Zero-point energy of ⁷⁵As³²S⁺ from local energies

The ¹Σ⁺ state of ⁷⁵As³²S⁺, not rotating, is modelled in cm⁻¹ on the whole line by

H = −2.174 d²/dx² + V, V = 46740y² + 1700y³ + 900y⁴, y = 1 − e⁻ˣ < 1.

Here x = 1.7(r − 1.968) for a bond length r in Å, and the reduced mass 22.409 u gives the kinetic coefficient K = 2.174. V was fitted to CCSD(T)/def2-TZVPP energies from 1.76 to 2.22 Å (rms error 1 cm⁻¹ about its unrounded minimum) and made to keep a single well outside that range; the rounded numbers define H.

Enclose the lowest eigenvalue E₀, and test the spectroscopic formulas for ⁷⁵As³²S⁺ against it. All claims are about this model, not about experiment.

Bounds, including any figure marked "at least", are rounded outwards (lower ones down, upper ones up). Slacks and percentages come from the printed numbers.

Expanding, V = 46740(x² − 0.9636x³ + 0.548x⁴ + …). Perturbation theory then gives levels Y₀₀ + ωₑ(v + ½) − ωₑxₑ(v + ½)², with ωₑ = 2√(2.174·46740) = 637.5351284, ωₑxₑ = 1.9979932 and Dunham's constant Y₀₀ = 0.0051850.

A Morse curve D(y − η)² has levels (2v + 1)√(KD)(1 − η) − K(v + ½)². With D = 45949 and η = −0.00013, V minus that curve is about −0.0007765 − 11.95y + 791y² + 1700y³ + 900y⁴, which is at least −0.046 (lowest at y = 0.007). So

E₀ ≥ √(2.174·45949)·1.00013 − 2.174/4 − 0.046 ≥ 315.51.

For A = d/dx + W(y), H = K A†A + U with U = V − KW² + K(1 − y)dW/dy, so E₀ ≥ min U. A linear W repeats the Morse comparison. A term wy² in W would cancel the 1700y³ at w ≈ 2.67, and keeps U bounded below for |w| < √(900/2.174) = 20.3. Take

W = −0.48182 + 146.627y + 2.665y²,
U ≈ 318.2624 − 0.002952y − 5.868y² + 0.9714y³ + 884.6y⁴.

U has minima 318.2527 at y = −0.058 and 318.2527 at y = 0.057, so E₀ ≥ 318.252. That removes 99% of the Morse bound's slack. It is still 0.021 under the best upper bound below, 318.2731923. In an uncertified grid solution the discarded K⟨A†A⟩ accounts for under 10⁻⁵ cm⁻¹, and the rest is the mean of U above the bound.

From above, take φ = exp(−146.13x − 146.6e⁻ˣ). Integrating by parts, 293.2⟨yⁿ⁺¹⟩ = (0.94 − n)⟨yⁿ⟩ + n⟨yⁿ⁻¹⟩, so ⟨y⟩ = 0.003206, ⟨y²⟩ = 0.00340998513, ⟨y³⟩ = 9.5410×10⁻⁶ and ⟨y⁴⟩ = 3.4824×10⁻⁵. The kinetic energy is 2.174·146.13/2, and

E₀ ≤ ⟨H⟩ ≈ 158.843310 + 159.382705 + 0.016220 + 0.031341, at most 318.27358.

The local energy Hφ/φ ≈ 318.228 − 19.12y + 17.35y² + 1700y³ + 900y⁴ has variance σ² = 0.68906. Also V ≥ 45900y², which puts E₁ above 942.7. Temple's inequality, E₀ ≥ ⟨H⟩ − σ²/(E₁ − ⟨H⟩), then lowers ⟨H⟩ by 0.68906/(942.7 − 318.27358) ≈ 0.001104, to E₀ ≥ 318.27247.

Now multiply φ by a polynomial F(y). Any positive ψ gives Barta's bound E₀ ≥ min Hψ/ψ, which is the factorization with W = −ψ′/ψ; a linear program chooses F for it. Temple's bound uses the F of lowest energy (Ritz's). Each slack is the distance below 318.2731923, relative to the anharmonic shift |E₀ − ωₑ/2| = 0.494.

degree ≤ | Barta | slack | Temple | slack | Ritz (upper) | time
0 | −828.54 | 232000% | 318.27247 | 0.15% | 318.27358 | 200 ms
2 | 316.31 | 397% | 318.27246 | 0.15% | 318.27356 | 400 ms
4 | 318.212 | 12% | 318.2731917 | 0.00012% | 318.2731924 | 400 ms
6 | 318.2714 | 0.36% | 318.2731922 | 2.0×10⁻⁵% | 318.2731923 | 600 ms
8 | 318.273172 | 0.0041% | 318.2731922 | 2.0×10⁻⁵% | 318.2731923 | 0.99 s

Barta's certificate for degree ≤ 6 is F = 1 + 0.0118864y − 0.00961y² − 0.893y³ − 1.034y⁴ − 0.695y⁵ + 1.62y⁶. Its local energy dips to 318.27144 at y = −0.114, 318.27143 at y = −0.010 and 318.27143 at y = 0.090, while φ has an rms width of 0.058 in y. Sturm's theorem shows that neither F nor (H − 318.2714)(Fφ)/φ has a root with y ≤ 1.

Barta's bound passes Temple's for φ alone at degree 8. For ⁷⁵As³²S⁺ the best enclosure is 318.2731922 ≤ E₀ ≤ 318.2731923 cm⁻¹. Hence ωₑ/2 = 318.768 is too high by at least 0.49, ωₑ/2 − ωₑxₑ/4 = 318.26807 is too low by at least 0.0051 and ωₑ/2 − ωₑxₑ/4 + Y₀₀ = 318.2732509 is too high by at least 5.8×10⁻⁵.

Gaps and ratios use the printed bounds unless stated. Intermediate decimals and uncertified values are each rounded from full precision. The final lower bound is the table's at degree 6, and the worked certificates are lower rungs.